He⁺ in an anisotropic trap: a two-sided bound from Temple's inequality, and the terms that raise the lower bound

An electron moves at distance r from a charge 2 fixed at the origin, and at distance ρ from the z axis. A harmonic trap centred on the origin has frequency 2 along z and 6 across. E is the ground-state energy. In atomic units
  H = −∇²/2 + V, with V = −2/r + 18ρ² + 2z².
The task is to bound E from both sides, without a basis set. Proved bounds are rounded outwards at each step, starting from unrounded values. The window and the final percentages come from the printed energies, and a number after “at most” is rounded up.

The configurations are 0 ≤ ρ ≤ r, and V = −2/r + 2r² + 16ρ². The lowest state is unique and has no nodes, so it is a function of r and ρ. With Δ = ∇²,
  |∇r|² = 1, |∇ρ|² = 1, ∇r·∇ρ = ρ/r, Δr = 2/r, Δρ = 1/ρ.

Let E₁ be the next level among states of this form, or the start of their continuum if there is none. On these states (H − E)(H − E₁) ≥ 0, as no level lies between. For a trial state with mean ⟨H⟩ < E₁ and variance σ² = ⟨H²⟩ − ⟨H⟩², that gives
  ⟨H⟩ − σ²/(E₁ − ⟨H⟩) ≤ E ≤ ⟨H⟩ (Temple's inequality).
E₁ may be replaced by a proved lower bound that is still above ⟨H⟩, but not by a variational estimate, which is too high. So first bound E₁ from below.

Share the kinetic energy between K = −κ∇²/2 − 2/r and L = −η²∇²/2 + 18ρ² + 2z², with κ + η² = 1.
Take K first. This is hydrogen-like, with levels −2/(κn²), and among all states with this symmetry there is one with n = 1 below those with n = 2. So its two lowest levels are at least K₀ = −2/κ and K₁ = −1/(2κ).
Now take L. This is an oscillator with frequencies 6η across the axis and 2η along it. So its two lowest levels are at least L₀ = 7η and L₁ = 11η.
By Weyl's inequality, E₁ is at least K₁ + L₀ and at least K₀ + L₁. Scan η from 0 to 0.95 in steps of 0.05. Some of the results, including the best, are:
  η | K₁ + L₀ | K₀ + L₁
  0 | −0.50 | −2.00
  0.3 | 1.55 | 1.10
  0.6 | 3.41 | 3.47
  0.9 | 3.66 | −0.63
  0.8 | 4.21 | 3.24
The best is η = 0.8, which proves E₁ ≥ 4.21.

So use E₁ ≥ 4.21. Now take ψ = P exp(−S). For any function g,
  H(g exp(−S)) = (Wg + ∇S·∇g − Δg/2) exp(−S), with W = V + ΔS/2 − |∇S|²/2.
The variance is the mean square of Hψ/ψ − ⟨H⟩, the deviation of the local energy. Each round shows how much of it lies in a few regions, but chooses its term by scanning a fixed list of 17 terms for P and 3 for S, with S limited to three terms in all. A constant in a denominator is tried at two values, and the better is used. Terms are ranked by the lower bound that they give. The best term, one of the next four, the one with the lowest ⟨H⟩ and a few drawn at random are shortlisted and optimized more thoroughly, and the best of them is kept. A large variational calculation, which is no part of the proof, is done first to set the regions and the constants, to measure gains and to judge when to stop.
The tables below are only computed. Those of the shortlists use unrounded values, and leave out near-ties with the best. For each state that is kept, P is optimized again after S is rounded, and ⟨H⟩ and σ² are enclosed by quadrature with rigorous error bounds.

Start with S = 3.3r and P = 1. The local energy is
  W = 1.3/r − 5.445 + 2r² + 16ρ²,
so its mean and variance follow from those of its terms, which are shown rounded:
  term | mean | covariances with the terms so far
  1/r | 3.3000 | 10.89
  r² | 0.27548 | −0.455, 0.1138
  ρ² | 0.18365 | −0.3030, 0.07589, 0.06746
Then ⟨H⟩ ≈ 2.334 and σ² ≤ 26.1. Temple's correction is at most 26.1/1.87 ≤ 14.0, which proves −11.7 ≤ E ≤ 2.34.

Round 1. Of four regions, which may overlap, those with the most variance are:
  region | probability | share of σ² | mean deviation there
  r > 0.8 | 10% | 44% | 7
  ρ < 0.1 | 9% | 41% | 4
  ρ > 0.6 | 14% | 45% | 6.2
With S = αr, some shortlisted terms for P have these values of ∇S·∇g − Δg/2:
  g = rρ²: −2r − 3ρ²/r + 3αρ²
  g = ρ⁴: 4αρ⁴/r − 8ρ²
  g = ρ²/(0.5 + r²): −2/(0.5 + r²) + 2αρ²/(r(0.5 + r²)) + 7ρ²/(0.5 + r²)² − 2αrρ²/(0.5 + r²)² − 4r²ρ²/(0.5 + r²)³
  g = ρ²/r: −2/r + 2ρ²/r³ + αρ²/r²
With all the parameters optimized again for each shortlisted term:
  term | its coefficient | ⟨H⟩ | σ² | lower bound
  ρ² in S | 2.0 | 1.718 | 1.36 | 1.17
  rρ² in P | −0.18 | 2.087 | 18.2 | −6.50
  ρ⁴ in P | −0.079 | 2.199 | 21.9 | −8.7
  ρ²/(0.5 + r²) in P | −1.2 | 1.959 | 9.65 | −2.33
  ρ²/r in P | −0.58 | 2.039 | 17.0 | −5.80
Keep ρ² in S. Rounded, S = 2.1r + 2ρ² and P = 1.
Then ⟨H⟩ ≈ 1.7191 and σ² ≤ 1.37. Temple's correction is at most 1.37/2.49 ≤ 0.551, which proves 1.168 ≤ E ≤ 1.720.

Round 2. Of four regions, which may overlap, those with the most variance are:
  region | probability | share of σ² | mean deviation there
  r > 0.8 | 11% | 60% | 2.2
  ρ < 0.1 | 9% | 8% | 0.8
  ρ > 0.6 | 7% | 20% | 0.7
With S = αr + βρ², some shortlisted terms for P have these values of ∇S·∇g − Δg/2:
  g = rρ²: −2r − 3ρ²/r + 3αρ² + 4βrρ² + 2βρ⁴/r
  g = ρ²: −2 + 2αρ²/r + 4βρ²
  g = r: −1/r + α + 2βρ²/r
  g = 1/(0.1 + r²): 3/(0.1 + r²)² − 2αr/(0.1 + r²)² − 4βρ²/(0.1 + r²)² − 4r²/(0.1 + r²)³
With all the parameters optimized again for each shortlisted term:
  term | its coefficient | ⟨H⟩ | σ² | lower bound
  r² in S | 0.83 | 1.5698 | 0.111 | 1.528
  rρ² in P | −0.34 | 1.6808 | 0.978 | 1.294
  ρ²/(r(1 + r)) in P | 0.18 | 1.6772 | 1.04 | 1.267
  ρ² in P | 1.5 | 1.6914 | 1.08 | 1.261
  r in P | 1.5 | 1.5953 | 0.454 | 1.422
  1/(0.1 + r²) in P | −0.014 | 1.6728 | 1.05 | 1.257
Keep r² in S. Rounded, S = 1.91r + 1.3ρ² + 0.85r² and P = 1.
Then ⟨H⟩ ≈ 1.57024 and σ² ≤ 0.113. Temple's correction is at most 0.113/2.63 ≤ 0.0430, which proves 1.5272 ≤ E ≤ 1.5703.

Round 3. Of four regions, which may overlap, those with the most variance are:
  region | probability | share of σ² | mean deviation there
  r > 0.8 | 5% | 37% | 0.20
  ρ < 0.1 | 10% | 28% | 0.28
  ρ > 0.6 | 6% | 32% | 0.43
With S = αr + βρ² + γr², some shortlisted terms for P have these values of ∇S·∇g − Δg/2:
  g = ρ⁶/r⁵: −18ρ⁴/r⁵ + 20ρ⁶/r⁷ + αρ⁶/r⁶ + 12βρ⁶/r⁵ − 10βρ⁸/r⁷ + 2γρ⁶/r⁵
  g = ρ⁴/r: −8ρ²/r + 4ρ⁴/r³ + 3αρ⁴/r² + 8βρ⁴/r − 2βρ⁶/r³ + 6γρ⁴/r
  g = ρ²/r: −2/r + 2ρ²/r³ + αρ²/r² + 4βρ²/r − 2βρ⁴/r³ + 2γρ²/r
  g = r: −1/r + α + 2βρ²/r + 2γr
  g = r²ρ²: −2r² − 7ρ² + 4αrρ² + 4βr²ρ² + 4βρ⁴ + 8γr²ρ²
With all the parameters optimized again for each shortlisted term:
  term | its coefficient | ⟨H⟩ | σ² | lower bound
  ρ⁶/r⁵ in P | 0.011 | 1.569502 | 0.105 | 1.5297
  ρ⁴/r in P | −0.24 | 1.568290 | 0.0565 | 1.5469
  ρ²/(0.5 + r²) in P | 0.35 | 1.566449 | 0.00536 | 1.56442
  ρ²/r in P | 0.052 | 1.568803 | 0.0886 | 1.5353
  r in P | −0.55 | 1.570202 | 0.0842 | 1.5383
  r²ρ² in P | −0.18 | 1.567315 | 0.0430 | 1.5510
Keep ρ²/(0.5 + r²) in P. Rounded, S = 1.987r + 1.7ρ² + 0.68r² and P = 1 + 0.35ρ²/(0.5 + r²).
Then ⟨H⟩ ≈ 1.566452 and σ² ≤ 0.00545. Temple's correction is at most 0.00545/2.64 ≤ 0.00207, which proves 1.56438 ≤ E ≤ 1.56646.

Round 4. Of four regions, which may overlap, those with the most variance are:
  region | probability | share of σ² | mean deviation there
  r > 0.8 | 5% | 50% | 0.06
  ρ < 0.1 | 9% | 12% | −0.009
  ρ > 0.6 | 6% | 53% | −0.02
With S = αr + βρ² + γr², some shortlisted terms for P have these values of ∇S·∇g − Δg/2:
  g = 1/(0.5 + r²): 3/(0.5 + r²)² − 2αr/(0.5 + r²)² − 4βρ²/(0.5 + r²)² − 4γr²/(0.5 + r²)² − 4r²/(0.5 + r²)³
  g = r²: −3 + 2αr + 4βρ² + 4γr²
  g = rρ²: −2r − 3ρ²/r + 3αρ² + 4βrρ² + 2βρ⁴/r + 6γrρ²
With all the parameters optimized again for each shortlisted term:
  term | its coefficient | ⟨H⟩ | σ² | lower bound
  1/(0.5 + r²) in P | −0.017 | 1.566400 | 0.00466 | 1.56464
  r² in P | 0.32 | 1.566348 | 0.00298 | 1.56522
  rρ² in P | −0.16 | 1.566307 | 0.00206 | 1.56553
  r²ρ² in P | −0.075 | 1.566311 | 0.00257 | 1.56534
Keep rρ² in P. Rounded, S = 1.988r + 1.5ρ² + 0.675r² and P = 1 + 0.25ρ²/(0.5 + r²) − 0.17rρ².
Then ⟨H⟩ ≈ 1.5663076 and σ² ≤ 0.00209. Temple's correction is at most 0.00209/2.64 ≤ 7.92×10⁻⁴, which proves 1.565515 ≤ E ≤ 1.566308.

Round 5. Of four regions, which may overlap, those with the most variance are:
  region | probability | share of σ² | mean deviation there
  r > 0.8 | 5% | 33% | 0.02
  ρ < 0.1 | 9% | 29% | 0.019
  ρ > 0.6 | 6% | 24% | −0.005
With S = αr + βρ² + γr², some shortlisted terms for P have these values of ∇S·∇g − Δg/2:
  g = r³: −6r + 3αr² + 6βrρ² + 6γr³
  g = rρ⁴: −8rρ² − 5ρ⁴/r + 5αρ⁴ + 8βrρ⁴ + 2βρ⁶/r + 10γrρ⁴
  g = ρ⁴: −8ρ² + 4αρ⁴/r + 8βρ⁴ + 8γρ⁴
With all the parameters optimized again for each shortlisted term:
  term | its coefficient | ⟨H⟩ | σ² | lower bound
  r³ in P | −0.026 | 1.566283 | 0.00176 | 1.56562
  r² in P | 0.25 | 1.566282 | 0.00146 | 1.56573
  ρ⁶/r⁵ in P | 0.0023 | 1.566304 | 0.00186 | 1.56560
  rρ⁴ in P | 0.062 | 1.566269 | 0.00107 | 1.56586
  ρ⁴ in P | 0.075 | 1.566271 | 9.77×10⁻⁴ | 1.56590
Keep ρ⁴ in P, although rρ⁴ in P gives a lower ⟨H⟩. Rounded, S = 1.99r + 1.46ρ² + 0.66r² and P = 1 + 0.236ρ²/(0.5 + r²) − 0.276rρ² + 0.075ρ⁴.
Then ⟨H⟩ ≈ 1.5662731 and σ² ≤ 9.92×10⁻⁴. Temple's correction is at most 9.92×10⁻⁴/2.64 ≤ 3.76×10⁻⁴, which proves 1.565897 ≤ E ≤ 1.566274.

Round 6. Of four regions, which may overlap, those with the most variance are:
  region | probability | share of σ² | mean deviation there
  r < 0.15 | 7% | 26% | 0.015
  r > 0.8 | 5% | 33% | 0.022
  ρ < 0.1 | 9% | 34% | 0.023
With S = αr + βρ² + γr², some shortlisted terms for P have these values of ∇S·∇g − Δg/2:
  g = ρ⁴/r³: −8ρ²/r³ + 9ρ⁴/r⁵ + αρ⁴/r⁴ + 8βρ⁴/r³ − 6βρ⁶/r⁵ + 2γρ⁴/r³
With all the parameters optimized again for each shortlisted term:
  term | its coefficient | ⟨H⟩ | σ² | lower bound
  ρ⁴/r³ in P | 0.0027 | 1.5662719 | 8.62×10⁻⁴ | 1.565946
  ρ²/(r(1 + r)) in P | 0.0052 | 1.5662744 | 8.35×10⁻⁴ | 1.565958
  r² in P | 0.23 | 1.5662472 | 5.05×10⁻⁴ | 1.566056
  r²ρ² in P | 0.14 | 1.5662829 | 7.25×10⁻⁴ | 1.566009
Keep r² in P. Rounded, S = 1.994r + 1.32ρ² + 0.86r² and P = 1 + 0.174ρ²/(0.5 + r²) − 0.41rρ² + 0.094ρ⁴ + 0.22r².
Then ⟨H⟩ ≈ 1.5662484 and σ² ≤ 5.23×10⁻⁴. Temple's correction is at most 5.23×10⁻⁴/2.64 ≤ 1.99×10⁻⁴, which proves 1.566049 ≤ E ≤ 1.566249.

Round 7. Of four regions, which may overlap, those with the most variance are:
  region | probability | share of σ² | mean deviation there
  r < 0.15 | 7% | 29% | 0.007
  r > 0.8 | 5% | 7% | 0.002
  ρ < 0.1 | 9% | 28% | 0.021
With all the parameters optimized again for each shortlisted term:
  term | its coefficient | ⟨H⟩ | σ² | lower bound
  ρ²/(0.1 + r²) in P | 0.010 | 1.5662434 | 1.30×10⁻⁴ | 1.566194
  ρ⁴/r in P | −0.060 | 1.5662483 | 4.17×10⁻⁴ | 1.566091
  r in P | 0.28 | 1.5662473 | 3.02×10⁻⁴ | 1.566133
  ρ⁶/r⁵ in P | 0.0013 | 1.5662458 | 4.46×10⁻⁴ | 1.566077
Keep ρ²/(0.1 + r²) in P. Rounded, S = 1.998r + 1.26ρ² + 0.89r² and P = 1 + 0.117ρ²/(0.5 + r²) − 0.45rρ² + 0.096ρ⁴ + 0.258r² + 0.0102ρ²/(0.1 + r²).
Then ⟨H⟩ ≈ 1.56624351 and σ² ≤ 1.34×10⁻⁴. Temple's correction is at most 1.34×10⁻⁴/2.64 ≤ 5.08×10⁻⁵, which proves 1.5661927 ≤ E ≤ 1.5662436.
Only seven rounds were planned, so stop here.

The window is 5.1×10⁻⁵ wide. The large variational calculation gives E ≈ 1.5662412 and E₁ ≤ 8.45 (computed). So 95% of the window lies below E, and a better bound on E₁ could cut Temple's correction by at most 62%.